7 repelling beads joined by 7 springs

Classical beads a to g move in three dimensions. Each of the springs ab, bc, bf, bg, cd, ce, ef has the energy r²/2, and each of the 21 pairs of beads adds 1/r², r being their distance. Springs can cross. Enclose the lowest energy E₀.

Bounds are rounded outwards (lower ones down, upper ones up), the best c down, and energies in other dimensions up. Gaps come from the printed bounds.

For any w > 0, 1/r² ≥ m(w) − wr²/2 with m = √(2w), and equality at w = 2/r⁴. Giving each pair a weight w leaves Σ m(w) plus a quadratic form in the positions, with the matrix Ω = L − L(w), where L is the springs' graph Laplacian and L(w) that of the weights. So Ω ⪰ 0 proves E₀ ≥ Σ m(w).

Equal weights. The degrees are 1, 4, 3, 1, 2, 2, 1, and det(λ − L) = λ(λ − 1)²(λ² − 4λ + 2)(λ² − 8λ + 14). Its lowest nonzero root, 0.5858, must cover the eigenvalue 7w of L(w), so w = 0.08368 (rounded down) and E₀ ≥ 8.59.

Paths. There are 7, 9, 5 pairs at graph distances D = 1, 2, 3. Try w = c/D⁴. By Cauchy–Schwarz a pair's r² is at most D times the sum of r² along a shortest path, so it loads each spring there by c/D³, shared equally among such paths. The loads, divided by c, are
bc: 1 + 4/8 + (7/2)/27 = 1.6296
ab bg: 1 + 3/8 + 2/27 = 1.4491
bf: 1 + 3/8 + (3/2)/27 = 1.4306
cd: 1 + 2/8 + 3/27 = 1.3611
ce: 1 + 2/8 + (3/2)/27 = 1.3056
ef: 1 + 1/8 + (3/2)/27 = 1.1806
Loads up to 1 keep Ω ⪰ 0, so c ≈ 0.6136. The unrounded c gives m ≈ 1.1078, 0.2770, 0.1231 and E₀ ≥ 10.86. Testing Ω directly allows c = 0.7297, for 11.84.

Free weights. E is convex in the Gram matrix of the beads, so its minimum in 6 dimensions is easy to find, and its unrounded distances give the best w, here rounded down.
pairs | D | r | w | m
ab bg | 1 | 1.349 | 0.604 | 1.0991
bc | 1 | 1.450 | 0.452 | 0.9508
bf | 1 | 1.354 | 0.594 | 1.0900
cd | 1 | 1.302 | 0.694 | 1.1781
ce | 1 | 1.308 | 0.683 | 1.1688
ef | 1 | 1.250 | 0.819 | 1.2798
ac cg | 2 | 2.455 | 0.055 | 0.3317
af fg | 2 | 2.303 | 0.0711 | 0.3771
ag | 2 | 2.041 | 0.115 | 0.4796
bd | 2 | 2.625 | 0.042 | 0.2898
be | 2 | 1.960 | 0.135 | 0.5196
cf | 2 | 1.823 | 0.18 | 0.6000
de | 2 | 2.310 | 0.0702 | 0.3747
ad dg | 3 | 3.409 | 0.0148 | 0.1720
ae eg | 3 | 3.016 | 0.0241 | 0.2195
df | 3 | 3.109 | 0.0214 | 0.2069
Ω has the diagonal 0.116, 1.569, 0.881, 0.143, 0.245, 0.243, 0.116, and exact elimination finds only the positive pivots 0.116, 0.217, 0.257, 0.003, 0.006, 0.0007. So E₀ ≥ 12.5369. Weights of 14 digits (<0.01 s) give 12.544733, and with the best of 150 descents in 3D,
12.544733 ≤ E₀ ≤ 12.544734.

Relative to the upper bound, the gap is 32% with equal weights, 13% with paths, 5.6% with the best c and under 0.0001% with free weights. The relaxed optimum spans 3 dimensions (numerically), with Σx² = 9.22, 4.39, 2.08 along its principal axes. The best energies found in 1D (16.6373) and in 2D (12.6351) obey the same bound.